Does a stack of two dielectric layers reflect at every angle up to 90°?

An infinite stack of period 1 has thicknesses d = 0.1 and 0.9 and permittivities ε = 16 and 8. Let ν be the period over the vacuum wavelength, and λ = (2πν)². Light that has angle θ in vacuum obeys −(p u′)′ = λ w u, with p = 1 and w = ε − sin²θ for TE waves, or p = 1/ε and w = 1 − sin²θ/ε for TM waves. The first gap runs from ν₁ to ν₂. Is any frequency in it for both polarizations and all θ ≤ 90°?

Bounds are rounded outwards (lower ones down, upper ones up). Percentages come from the printed numbers.

As θ grows w falls, so by min–max every edge rises, and only ν₂ at 0° and ν₁ at 90° matter. At 0° the two polarizations have the same bands, so start there with TE. The edges are the two lowest antiperiodic eigenvalues λⱼ = 1/xⱼ, and by Hadamard's theorem the period's transfer matrix has (2 + tr T)/4 = Π(1 − λxⱼ). A layer with r = d/p, m = wd and φ² = λrm multiplies (u, pu′) by [[cos φ, r sin φ/φ], [−λm sin φ/φ, cos φ]]. The running product T is a power series with exact rational coefficients, shown here cut short and rounded:

through layer | r | m | T₁₁ | T₁₂ | T₂₁ | T₂₂
1 | 0.1 | 1.6 | 1 − 0.08λ + 0.0010667λ² | 0.1 − 0.0026667λ | −1.6λ + 0.042667λ² | 1 − 0.08λ + 0.0010667λ²
2 | 0.9 | 7.2 | 1 − 4.76λ + 3.6035λ² | 1 − 1.3707λ | −8.8λ + 13.579λ² | 1 − 4.04λ + 2.8067λ²

The full, unrounded product has
(2 + tr T)/4 ≈ 1 − 2.2 λ + 1.602533 λ² − 0.4652956 λ³ + 0.07224093 λ⁴ − 0.006972045 λ⁵ + …

The xⱼ are the Green's operator's eigenvalues, all positive, and Newton's identities give its traces sₙ = Σ xⱼⁿ:
s₁ = Σr Σm/4 = 1×8.8/4 = 2.2
s₂ ≈ 2.2 s₁ − 1.602533 × 2 ≈ 1.634934
s₃ ≈ 2.2 s₂ − 1.602533 s₁ + 0.4652956 × 3 ≈ 1.467169
s₄ ≈ 2.2 s₃ − 1.602533 s₂ + 0.4652956 s₁ − 0.07224093 × 4 ≈ 1.342423
s₅ ≈ 2.2 s₄ − 1.602533 s₃ + 0.4652956 s₂ − 0.07224093 s₁ + 0.006972045 × 5 ≈ 1.238802

Since x₁ ≤ s₁, ν₁ ≥ 0.107 (Lyapunov, Krein). The ratio sₙ/sₙ₋₁ bounds x₁ from below, being a weighted mean of the xⱼ. Likewise the roots of (s₃ − xs₂)(s₅ − xs₄) = (s₄ − xs₃)² are Ritz values, and bound x₁ and x₂ from below. From these s₂ to s₅, x² − 1.32260x + 0.365799 ≈ 0, so x₁ ≥ 0.92872 and x₂ ≥ 0.393. Each leaves less of s₅ for the other: x₁⁵ + x₂⁵ ≤ s₅, with x₂ ≤ x₁, gives x₁ ≤ 1.04218 and x₂ ≤ 0.887. The exact traces confirm all four. Without rounding, in terms of ν = 1/(2π√x), and ending at other traces, against a true gap of about 0.015537 (uncertified, from the roots of 2 + tr T):

last trace | ν₁ | ν₂ | share of the gap proved
1 | ≥ 0.107 | ≥ 0.151 | none
2 | [0.140, 0.185] | ≥ 0.167 | none
3 | [0.149, 0.169] | ≥ 0.167 | none
4 | [0.153, 0.167] | [0.168, 0.553] | 6.44%
5 | [0.1559, 0.1652] | [0.169, 0.254] | 24.5%
6 | [0.1592, 0.1629] | [0.171, 0.186] | 52.1%
7 | [0.16085, 0.16137] | [0.1755, 0.1777] | 90.9%
8 | [0.161068, 0.161123] | [0.17649, 0.17676] | 98.9%
9 | [0.1610909, 0.1610966] | [0.176613, 0.176646] | 99.9%

For TM at 90°:

through layer | r | m | T₁₁ | T₁₂ | T₂₁ | T₂₂
1 | 1.6 | 0.09375 | 1 − 0.075λ + 0.0009375λ² | 1.6 − 0.04λ | −0.09375λ + 0.0023438λ² | 1 − 0.075λ + 0.0009375λ²
2 | 7.2 | 0.7875 | 1 − 3.585λ + 2.2079λ² | 8.8 − 11.92λ | −0.88125λ + 1.0714λ² | 1 − 4.17λ + 2.7753λ²

The full, unrounded product has
(2 + tr T)/4 ≈ 1 − 1.93875 λ + 1.2457875 λ² − 0.31926975 λ³ + 0.043767472 λ⁴ − 0.0037303794 λ⁵ + …

s₁ = Σr Σm/4 = 8.8×0.88125/4 = 1.93875
s₂ ≈ 1.93875 s₁ − 1.2457875 × 2 ≈ 1.2671766
s₃ ≈ 1.93875 s₂ − 1.2457875 s₁ + 0.31926975 × 3 ≈ 0.99927737
s₄ ≈ 1.93875 s₃ − 1.2457875 s₂ + 0.31926975 s₁ − 0.043767472 × 4 ≈ 0.80263057
s₅ ≈ 1.93875 s₄ − 1.2457875 s₃ + 0.31926975 s₂ − 0.043767472 s₁ + 0.0037303794 × 5 ≈ 0.64958163

From these s₂ to s₅, x² − 1.138485x + 0.2643923 ≈ 0, so x₁ ≥ 0.81346 and x₂ ≥ 0.325. Then x₁ ≤ 0.91631 and x₂ ≤ 0.783. The exact traces confirm all four. Without rounding, in terms of ν = 1/(2π√x), and ending at other traces, against a true gap of about 0.015294:

last trace | ν₁ | ν₂ | share of the gap proved
1 | ≥ 0.114 | ≥ 0.161 | none
2 | [0.150, 0.197] | ≥ 0.178 | none
3 | [0.159, 0.180] | ≥ 0.178 | none
4 | [0.163, 0.178] | [0.179, 0.605] | 6.54%
5 | [0.166, 0.177] | [0.179, 0.280] | 13.1%
6 | [0.1698, 0.1744] | [0.182, 0.199] | 49.7%
7 | [0.17187, 0.17255] | [0.1862, 0.1887] | 89.3%
8 | [0.172153, 0.172226] | [0.18731, 0.18763] | 98.6%
9 | [0.1721834, 0.1721909] | [0.187460, 0.187499] | 99.8%

So ν₁ at 90° lies in [0.1721834, 0.1721909] for TM, and nine traces likewise put it in [0.17011, 0.17012] for TE, against [0.176613, 0.176646] for ν₂ at 0°. Hence 0.1721909 < ν < 0.176613 is in the gap throughout, which is 28% of the gap proved at 0°.